A sum of squares for free fermions on a graph of eight sites and nine bonds

The c are fermion operators, and n = c†c. There are N particles. Enclose the lowest eigenvalue E₀ of
  H = −(c†₁c₂ + 3c†₂c₃ + 3c†₂c₄ + 2c†₃c₅ + 3c†₄c₅ + 3c†₄c₆ + 2c†₅c₇ + 3c†₆c₇ + c†₆c₈ + h.c.); N = 5

Bounds are rounded outwards (lower ones down, upper ones up). Unless stated otherwise, percentages come from the rounded numbers as printed.

The aim is to write the energy as a constant plus squares A†A, whose means cannot be negative. H is unchanged by complex conjugation and the site permutation (1 8)(2 6)(3 7). Average the ground state over the group that these generate, and write ≃ between operators that then have equal means. Then H ≃ −4c†₁c₂ − 12c†₂c₃ − 12c†₂c₄ − 8c†₃c₅ − 6c†₄c₅. Take
  A₁ = c₂ − 7c₄ + 6c₅ + 9c₆ − 8c₇ − 2c₈
    A₁†A₁ = n₂ + 49n₄ + 36n₅ + 81n₆ + 64n₇ + 4n₈ − (7c†₂c₄ − 6c†₂c₅ − 9c†₂c₆ + 8c†₂c₇ + 2c†₂c₈ + 42c†₄c₅ + 63c†₄c₆ − 56c†₄c₇ − 14c†₄c₈ − 54c†₅c₆ + 48c†₅c₇ + 12c†₅c₈ + 72c†₆c₇ + 18c†₆c₈ − 16c†₇c₈ + h.c.) ≃ 4n₁ + 82n₂ + 64n₃ + 49n₄ + 36n₅ − 36c†₁c₂ + 32c†₁c₃ + 28c†₁c₄ − 24c†₁c₅ − 4c†₁c₆ − 144c†₂c₃ − 140c†₂c₄ + 120c†₂c₅ + 18c†₂c₆ − 16c†₂c₇ + 112c†₃c₄ − 96c†₃c₅ − 84c†₄c₅
  A₂ = c†₂ + 2c†₄ + c†₆ − c†₇
    A₂†A₂ = 7 − n₂ − 4n₄ − n₆ − n₇ − (2c†₂c₄ + c†₂c₆ − c†₂c₇ + 2c†₄c₆ − 2c†₄c₇ − c†₆c₇ + h.c.) ≃ 7 − 2n₂ − n₃ − 4n₄ + 2c†₂c₃ − 8c†₂c₄ − 2c†₂c₆ + 2c†₂c₇ + 4c†₃c₄
  A₃ = 2c†₁ + c†₂ − c†₅
    A₃†A₃ = 6 − 4n₁ − n₂ − n₅ − (2c†₁c₂ − 2c†₁c₅ − c†₂c₅ + h.c.) ≃ 6 − 4n₁ − n₂ − n₅ − 4c†₁c₂ + 4c†₁c₅ + 2c†₂c₅
  A₄ = 4c†₄ + 4c†₅ + 6c†₆ + 6c†₇ + c†₈
    A₄†A₄ = 105 − 16n₄ − 16n₅ − 36n₆ − 36n₇ − n₈ − (16c†₄c₅ + 24c†₄c₆ + 24c†₄c₇ + 4c†₄c₈ + 24c†₅c₆ + 24c†₅c₇ + 4c†₅c₈ + 36c†₆c₇ + 6c†₆c₈ + 6c†₇c₈ + h.c.) ≃ 105 − n₁ − 36n₂ − 36n₃ − 16n₄ − 16n₅ − 12c†₁c₂ − 12c†₁c₃ − 8c†₁c₄ − 8c†₁c₅ − 72c†₂c₃ − 48c†₂c₄ − 48c†₂c₅ − 48c†₃c₄ − 48c†₃c₅ − 32c†₄c₅
  (Σn − 5) ≃ −5 + 2n₁ + 2n₂ + 2n₃ + n₄ + n₅, whose mean is 0
Let W = A₁†A₁ + 8A₂†A₂ + 12A₃†A₃ + 3A₄†A₄ + 26(Σn − 5), and compare it with the energy term by term:
operator | coefficient in W | in 30H
c†₁c₂ | −36 + 12·(−4) + 3·(−12) = −120 | −120
c†₂c₃ | −144 + 8·2 + 3·(−72) = −344 | −360
c†₂c₄ | −140 + 8·(−8) + 3·(−48) = −348 | −360
c†₃c₅ | −96 + 3·(−48) = −240 | −240
c†₄c₅ | −84 + 3·(−32) = −180 | −180
n₂ | 82 + 8·(−2) + 12·(−1) + 3·(−36) + 26·2 = −2 | 0
c†₂c₅ | 120 + 12·2 + 3·(−48) = 0 | 0
c†₂c₆ | 18 + 8·(−2) = 2 | 0
c†₂c₇ | −16 + 8·2 = 0 | 0
c†₁c₆ | −4 | 0
n₄ | 49 + 8·(−4) + 3·(−16) + 26 = −5 | 0
c†₃c₄ | 112 + 8·4 + 3·(−48) = 0 | 0
c†₁c₄ | 28 + 3·(−8) = 4 | 0
n₅ | 36 + 12·(−1) + 3·(−16) + 26 = 2 | 0
c†₁c₅ | −24 + 12·4 + 3·(−8) = 0 | 0
n₃ | 64 + 8·(−1) + 3·(−36) + 26·2 = 0 | 0
c†₁c₃ | 32 + 3·(−12) = −4 | 0
n₁ | 4 + 12·(−4) + 3·(−1) + 26·2 = 5 | 0
1 | 8·7 + 12·6 + 3·105 + 26·(−5) = 313 | 0
So 30H ≃ W − 313 − 5n₁ + 2n₂ + 5n₄ − 2n₅ + 4c†₁c₃ − 4c†₁c₄ + 4c†₁c₆ − 16c†₂c₃ − 12c†₂c₄ − 2c†₂c₆. As ⟨W⟩ ≥ 0 and products of n's have means in [0, 1] and the other terms in [−½, ½], E₀ ≥ (−313 − 5 − 2 − 2 − 2 − 2 − 8 − 6 − 1)/30 = −341/30 ≥ −11.3667.

For an upper bound, take the product (unnormalized; a ket lists its sites' occupations, and its own creation operators stand in the order of those sites):
  |0⟩ on site 1
  4|111010⟩ + 4|111001⟩ + 5|110110⟩ + 5|110101⟩ − 6|101110⟩ − 6|101101⟩ + 4|101011⟩ + 5|100111⟩ − 6|011110⟩ − 7|011101⟩ + 4|011011⟩ + 5|010111⟩ on sites 2, 3, 4, 5, 6 and 7, with ⟨c†₂c₃⟩ = ⟨c†₆c₇⟩ = 119/321, ⟨c†₂c₄⟩ = ⟨c†₄c₆⟩ = 65/321, ⟨c†₃c₅⟩ = ⟨c†₅c₇⟩ = 16/107, ⟨c†₄c₅⟩ = 80/321
  |1⟩ on site 8
The blocks are created one after another. Between two of them, hopping has mean 0, and densities are independent. This gives −12·(119/321) − 12·(65/321) − 8·(16/107) − 6·(80/321) = −1024/107 from the hopping. So ⟨H⟩ = −1024/107 ≤ −9.5700.

Hence −11.3667 ≤ E₀ ≤ −9.5700, a gap of 19% of the energy that the trial state gains by hopping (9.570). Numerically (uncertified) E₀ ≈ −10.5918, so the upper bound has 57% of the slack. Of the unrounded lower bound's slack in the ground state, in shares rounded to add up, the squares in turn hold 2%, 8%, 3%, under 1%, and the leftover terms 87%.